The scattering length of the potential e^(−r) + 30e^(−8r) in the s wave, bounded by its Born series

In the continuum in three dimensions, H = −∇² + g v(r) (ħ = 1, mass ½), with v(r) = e^(−r) + 30e^(−8r). At zero energy and ℓ = 0 the radial function R approaches 1 − a/r. How tightly do N Born terms confine a at g = −0.95 and g = 15, and what changes with v multiplied by e^(−r)?

Bounds are rounded outwards (lower ones down, upper ones up), as is the limit on the eigenvalues x, but coefficients in formulas go to the nearest. Percentages, except shares of μ, come from the printed numbers.

Expand r R = Σ(−g)ⁿfₙ from the free solution f₀ = r. Later orders are bounded and solve −fₙ₊₁″ = v fₙ with fₙ₊₁(0) = 0. Then a = m₀g − m₁g² + m₂g³ − …, with mₙ = fₙ₊₁(∞).

v f₀ = r e^(−r) + 30r e^(−8r)
f₁ = 271/128 − (2 + r)e^(−r) − (15/128 + 15r/32)e^(−8r)
m₀ = 271/128 ≈ 2.117188
v f₁ = 271e^(−r)/128 − (2 + r)e^(−2r) + 4065e^(−8r)/64 − (7695/128 + 975r/32)e^(−9r) − (225/64 + 225r/16)e^(−16r)
f₂ = 12049375/7962624 − 271e^(−r)/128 + (3/4 + r/4)e^(−2r) − 4065e^(−8r)/4096 + (25685/31104 + 325r/864)e^(−9r) + (675/32768 + 225r/4096)e^(−16r)
m₁ = 12049375/7962624 ≈ 1.513242
m₂ ≈ 1.223162, m₃ ≈ 1.015951, m₄ ≈ 0.8503577, m₅ ≈ 0.7134308, m₆ ≈ 0.5989950

These are moments of a positive measure μ on the eigenvalues x of the Birman–Schwinger kernel K = √v (−∇²)⁻¹ √v, and a = ∫ g dμ/(1 + gx). Here Tr K = 47/32 = 1.46875 and Tr K² = 43963/55296 ≈ 0.79505, which exceeds each x², so 0 < x < 1/1.12. For g > −1.12, Jensen's inequality for dμ shows that (271g/128)/(1 + 0.714741g) is below a for repulsion and above it for attraction. For x dμ it gives a ≤ 271g/128 − 1.51324g²/(1 + 0.808306g). For (1 − 1.12x)dμ, whose mean is (m₁ − 1.12m₂)/(m₀ − 1.12m₁) ≈ 0.339287, it gives a ≥ 0.681222g/(1 + 0.339287g) + 1.43597g/(1 + 25g/28). With m₀m₂ − m₁² ≈ 0.29976, m₀m₃ − m₁m₂ ≈ 0.30002 and m₁m₃ − m₂² ≈ 0.041254, the two-point Gauss rule sharpens the first formula to (271g/128 + 0.605750g²)/(1 + 1.00085g + 0.137621g²). Decimals are shown rounded, while these formulas, the Born sums and the bounds use unrounded ones. The tables use such rules for N moments, fixing nodes at the ends of the range as needed (Radau, Lobatto), and gaps are relative to a as found by direct integration.

At g = −0.95 the sector has no bound state, since 0.95 < 1.12:
N | Born sum | lower | upper | gap
1 | −2.011 | −13.26 | −2.01 | 132%
2 | −3.377 | −11.01 | −6.26 | 56%
3 | −4.426 | −9.95 | −7.89 | 24%
4 | −5.253 | −9.35 | −8.446 | 11%
5 | −5.911 | −8.71 | −8.4997 | 2.5%
6 | −6.436 | −8.530 | −8.50493 | 0.29%
7 | −6.854 | −8.50607 | −8.5051133 | 0.011%
Direct integration (uncertified) gives −8.5051206, so the four-term sum misses by 38% and the Gauss rule by 0.70%.

At g = 15 the series diverges, its radius being below m₀/m₁ ≈ 1.399:
N | Born sum | lower | upper | gap
1 | 31.76 | 2.20 | 31.8 | 766%
2 | −308.7 | 2.70 | 8.11 | 140%
3 | 3819 | 3.17 | 5.82 | 69%
4 | −47610 | 3.57 | 5.08 | 39%
5 | 598100 | 3.62 | 4.08 | 12%
6 | −7528000 | 3.827 | 4.05 | 5.8%
7 | 9.482×10⁷ | 3.831 | 3.877 | 1.2%
Direct integration (uncertified) gives 3.863, so the upper bound has 81% of the slack at N = 4.

With v multiplied by e^(−r):
v f₀ = r e^(−2r) + 30r e^(−9r)
f₁ = 323/972 − (1/4 + r/4)e^(−2r) − (20/243 + 10r/27)e^(−9r)
m₀ = 323/972 ≈ 0.3323045
m₁ ≈ 0.09679327, m₂ ≈ 0.03441458, m₃ ≈ 0.01278927
Now Tr K = 67/108 ≈ 0.62037 and Tr K² = 437329/2822688 ≈ 0.15493, so 0 < x < 1/2.5. For g > −2.5, 0.128615g/(1 + 0.119095g) + 0.203690g/(1 + 2g/5) ≤ a ≤ 323g/972 − 0.0967933g²/(1 + 0.355547g). At g = −0.95 that is −0.4499 ≤ a ≤ −0.4476, around the integrated −0.448759, a gap of 0.51% instead of 24%. The Gauss rule (323g/972 + 0.0509112g²)/(1 + 0.444485g + 0.0259057g²) gives a ≤ −0.448733. Numerically, the largest x is 1/2.652 instead of 1/1.191, and its share of μ 71% instead of 81%.